Ising star of six spins with a mode that reaches one spin

With Pauli matrices X, Y, Z, and no cut-off on the quanta, whose energy is the unit,
H = h + a†a + gV(a + a†), g = 2,
h = 0.5(Z₁ + Z₂ + Z₃ + Z₄ + Z₅ + Z₆) + Z₁Z₂ + Z₁Z₃ + Z₁Z₄ + Z₁Z₅ + Z₁Z₆,
V = X₅.
Enclose the lowest energy E.

Bounds, which may include a small safety margin, are rounded outwards (lower ones down, upper ones up). Gaps come from the printed numbers.

h has the lowest level −7.000. With |A|² = A†A, dropping |a + gV|² leaves h − 4V² ≥ −11.000, where
V² = 1.
The bound ignores the commutators
C = [h, V] = iY₅ + 2iZ₁Y₅,
D = [V, C] = −2Z₅ − 4Z₁Z₅,
C†C = 5 + 4Z₁.

Eigenstates have ⟨[H, Va]⟩ = ⟨(C − V)a − gV²⟩ = 0. Adding cg times this and its adjoint turns the square into |a + g(1 − c)V − gcC|², and leaves h − g²[(1 + c²)V² − c(1 − c)D + c²C†C]. Its lowest level, a lower bound on E for any c, is at least −10.546 at c = 0.02, −10.338 at 0.03, −9.961 at 0.05, −10.561 at 0.1 and −11.961 at 0.15 (near the best of eleven values tried, 10 ms in all). For c = 0.05 the operator is
h − 4.01V² + 0.19D − 0.01C†C = −4.06 + 0.46Z₁ + 0.5(Z₂ + Z₃ + Z₄ + Z₆) + 0.12Z₅ + Z₁Z₂ + Z₁Z₃ + Z₁Z₄ + Z₁Z₆ + 0.24Z₁Z₅.

The adiabatic bound works with the coordinate q = (a + a†)/2 instead. The zero-point energy of an oscillator of frequency κ gives a†a ≥ (1 − κ²)q² − (1 − κ)/2, and what is left can be minimized at each q. The lowest level of h + 4qV is concave in q, so it lies above its chords, and its slope is at most 4 in size. At q = 0, ±0.4, …, ±2.4 it is at least −7.001, −7.694, −9.035, −10.529, −12.074, −13.64, −15.217. With κ = 0.05 the worst piece is −5.81 − 3.915q + 0.9975q² − 0.475, at q ≈ 1.962, so E ≥ −10.127. A finer and wider grid gives −10.126 at κ = 0.05, and a coherent state at q = 2 gives E ≤ −9.639.

Ritz gives −7.828 with 1 quantum, −8.350 with 2, −9.099 with 4, −9.599 with 8 and −9.6517232 with 16. From below, E ≥ x if every 64×64 pivot Fₙ = h + n − x − (n + 1)g²VFₙ₊₁⁻¹V is positive, where a completed square shows Fₙ ≥ n/2 for large n. With that and Ritz at 37 quanta, E is in [−9.6517314, −9.6517313] (0.1 s). Relative to the shift from h's level (≈ 2.65) the gaps are 51% (square), 12% (commutator) and 18% (adiabatic).

uncertified means | h | D | C†C
lowest level at c = 0 | −7.00 | 6.00 | 9.00
at c = 0.05 | −7.00 | 6.00 | 9.00
Ritz state, with ⟨a†a⟩ ≈ 3.8 | −5.80 | 1.21 | 9.00

As g varies, with the lower bounds on the left:
g | square | commutator (c) | adiabatic (κ) | E | coherent state
0.5 | −7.250 | −7.111 (0.2) | −7.091 (0.82) | [−7.066, −7.065] | −6.999
1 | −8.000 | −7.441 (0.2) | −7.459 (0.35) | [−7.316, −7.315] | −7.062
1.5 | −9.250 | −8.261 (0.1) | −8.471 (0.1) | [−8.068, −8.067] | −7.999
2 | −11.000 | −9.961 (0.05) | −10.126 (0.05) | [−9.652, −9.651] | −9.639
3 | −16.000 | −14.653 (0.03) | −15.060 (0.05) | [−14.565, −14.564] | −14.562
4 | −23.000 | −21.946 (0.02) | −22.036 (0) | [−21.536, −21.535] | −21.535